Bound states of a waveguide link with two leads

· ↑ · A · ·
· B C D · ↑
E F G H I J
· K L · M ·
· N · · · ·

The lettered columns are 3, 3, 2, 2, 2 and 2 wide, and the rows, from the top, 2, 2, 3, 2 and 3 high. Each arrow continues its row or column to infinity. With hard walls, bound the eigenvalues λₙ of −∇² below the continuum.

Bounds are rounded outwards (lower ones down, upper ones up). Gaps and binding energies come from the printed numbers.

The leads are 2 and 3 wide, so the continuum's edge is π²/9 = 1.096623. Hersch's method gives each shared border its own number p, and adds p∫ψ² over that border to the energy on one side and −p∫ψ² on the other, which changes nothing in total. Each piece then separates into intervals with these Robin coefficients at their ends (∞ at walls), and λ₁ is at least the lowest piece's level. The table gives each interval's two coefficients and its ground state, with rounded constants and coordinates measured within the piece, and adds up the exact levels, each rounded down.

piece | x ends: ground state | y ends: ground state | level ≥
A | (∞, ∞): sin(πx/2) | (−1.46, ∞): sinh(1.45(2−y)) | 2.467 − 2.107 = 0.360
B | (∞, 0.15): sin(0.605x) | (−0.33, 0.86): sinh(0.118(2−y) + 0.14) | 0.365 − 0.014 = 0.351
C | (−0.15, 0.16): sinh(0.137(2−x) + 1.3) | (−0.22, ∞): sin(0.613(2−y)) | −0.019 + 0.375 = 0.356
D | (−0.16, ∞): sin(0.668(2−x)) | (−0.45, 1.46): sinh(0.303(2−y) + 0.21) | 0.445 − 0.092 = 0.353
E | (∞, −0.87): sinh(0.860x) | (∞, ∞): sin(πy/3) | −0.740 + 1.096 = 0.356
F | (0.87, 0.01): sin(0.391x + 0.42) | (0.37, 0.33): cos(0.444y − 0.69) | 0.153 + 0.197 = 0.350
G | (−0.01, 0.43): cos(0.399x + 0.025) | (0.5, 0.22): cos(0.439y − 0.85) | 0.159 + 0.192 = 0.351
H | (−0.43, 0.64): sinh(0.387(2−x) + 0.70) | (∞, 0.45): sin(0.712y) | −0.150 + 0.506 = 0.356
I | (−0.64, 0.74): sinh(0.632(2−x) + 1.3) | (1.46, ∞): sin(0.868(3−y)) | −0.400 + 0.754 = 0.354
J | (−0.74, ∞): sinh(0.630(2−x)) | (∞, 1.45): sin(0.867y) | −0.397 + 0.752 = 0.355
K | (∞, 0.23): sin(0.639x) | (0.87, −0.37): sinh(0.233y + 0.27) | 0.408 − 0.055 = 0.353
L | (−0.23, ∞): sin(0.603(2−x)) | (∞, −0.5): y | 0.363
M | (∞, ∞): sin(πx/2) | (∞, −1.46): sinh(1.45y) | 2.467 − 2.107 = 0.360
N | (∞, ∞): sin(πx/3) | (∞, −0.87): sinh(0.860y) | 1.096 − 0.740 = 0.356

The lead at B, with p = −0.86, has π²/9 − 0.86² ≥ 0.357 and the lead at J, with p = −1.45, has π²/4 − 1.45² ≥ 0.364. So λ₁ ≥ 0.350.

Cutting off a lead 1.5 widths down with a Robin wall of coefficient κ leaves a tail that costs at least its threshold minus κ². So λₙ is at least the smaller of that and the cut region's n-th level, which finite elements bound by Lehmann–Goerisch. The same functions, with tails that decay at the rate κ, give upper bounds. Binding is the edge minus the upper bound.

n | widest lead's κ | lower | upper | binding/edge | gap/binding
1 | 0.8413 | 0.388671 | 0.388675 | 64.6% | 0.00057%
2 | 0.5403 | 0.804505 | 0.804529 | 26.6% | 0.0082%
3 | 0.3823 | 0.950400 | 0.950423 | 13.3% | 0.016%

Neumann cuts at the arrows' tails (Robin ones in narrower leads) leave level 4 at or above 1.172, so exactly three levels lie below the edge. The maps give the trial probabilities in percent (uncertified), with the sign of ψ, or ± where both signs matter.

n = 1, with 1% in the leads:
 ·  ·  · <1  ·  ·
 ·  9  7  2  ·  ·
 1 36 28  6 <1 <1
 ·  7  3  · <1  ·
 · <1  ·  ·  ·  ·

n = 2, with under 1% in the leads:
  ·   ·   ·  <1   ·   ·
  ·  ±1  +8  +8   ·   ·
 −3 −21 +12 +23  +7  +1
  · −13  −1   ·  <1   ·
  ·  −2   ·   ·   ·   ·

n = 3, with 11% in the leads:
  ·   ·   ·  <1   ·   ·
  · +28  +4  <1   ·   ·
 +1 ±14  ±8  −6  −4  −1
  · −15  −5   ·  <1   ·
  ·  −3   ·   ·   ·   ·